He⁺ in a spherical cavity with a Robin wall: Temple and Lehmann bounds

In atomic units, H = −½∇² − 2/r acts in the 3D continuum region r < 1.5, with ∂ψ/∂r = −2ψ at r = 1.5. Enclose E, the second level with ℓ = 0. Levels are counted within that sector.

Bounds, including intermediate ones, are rounded outwards (lower ones down, upper ones up). Gaps and percentages come from the printed numbers.

If E < ρ ≤ E₃, the third level, then (H − E)(H − ρ) ≥ 0. That gives Temple's E ≥ ⟨H⟩ − variance/(ρ − ⟨H⟩) whenever ⟨H⟩ < ρ. A polynomial with two nodes whose local energy Hψ/ψ is proved to exceed 10.06 shows that E₃ does too. Rounding down, take ρ = 10.

Put r = 1.5x and write the radial function as f(x). On 0 < x < 1,
  Hf = [−2x f″ − 4f′ − 12f]/(9x).
The measure is x² dx, and f needs f′(1) = −3f(1). The first three basis functions are
  f₁ = 4 − 3x,  Hf₁ = −4/x + 4
  f₂ = 5x − 4x²,  Hf₂ = −(20/9)/x − 4/3 + (16/3)x
  f₃ = 6x² − 5x³,  Hf₃ = −8 + (16/3)x + (20/3)x²
i, j | ⟨fᵢ, fⱼ⟩ | ⟨fᵢ, Hfⱼ⟩ | ⟨Hfᵢ, Hfⱼ⟩
1, 1 | 17/15 | −5/3 | 16/3
1, 2 | 4/5 | −13/15 | 32/9
2, 2 | 13/21 | −41/135 | 368/135
1, 3 | 64/105 | −8/15 | 20/9
2, 3 | 1/2 | −8/105 | 884/405
3, 3 | 53/126 | 29/210 | 2416/945

The 2×2 secular equation 873ε² − 152ε − 3472 = 0 has roots −1.9091 and 2.0833 (rounded up), so E ≤ 2.0833. Lehmann's vector, which maximizes the Temple bound, is near
  f = 5f₁ − 8f₂ = 20 − 55x + 32x²,
  Hf = −(20/9)/x + 92/3 − (128/3)x,
with ⟨H⟩ = 7777/3735 ≈ 2.082 and variance 1.572. Subtracting 1.572/7.918 ≈ 0.199 gives E ≥ 1.883.
The 3×3 secular equation 1017ε³ − 10591ε² − 4592ε + 40992 = 0 has roots −1.9935, 1.9298 and 10.478 (rounded up), so E ≤ 1.9298. Lehmann's vector is near
  f = 13f₁ − 25f₂ + 6f₃ = 52 − 164x + 136x² − 30x³,
  Hf = (32/9)/x + 112/3 − (304/3)x + 40x²,
with ⟨H⟩ = 17237/8820 ≈ 1.95431 and variance 0.3494. Subtracting 0.3494/8.046 ≈ 0.04343 gives E ≥ 1.9108.

More polynomials close the gap, which is given relative to Δ = E₃ − E ≈ 8.14:
functions | Ritz upper | Temple with Ritz's vector | Lehmann lower | gap/Δ | seconds
2 | 2.09 | 1.88 | 1.88 | 0.026 | 0.002
3 | 1.930 | 1.900 | 1.911 | 0.0023 | 0.003
4 | 1.92535 | 1.92220 | 1.92492 | 5.3e-5 | 0.003
5 | 1.9250017 | 1.9249900 | 1.9249968 | 6.0e-7 | 0.005
7 | 1.92500125012 | 1.92500124986 | 1.92500124998 | 1.7e-11 | 0.007

At ρ = 10, raising the lower bound from 1.911 to 1.92500124998 closes 74% of the 3-function gap.

Local-energy bounds on the lowest level at four values of ℓ:
ℓ | lower | upper
0 | −2.0001 | −1.9999
1 | 0.5115 | 0.5116
2 | 2.6610 | 2.6611
3 | 5.1712 | 5.1713
So E lies above the lowest levels of ℓ = 0 and 1, and below every level of ℓ = 2 and 3.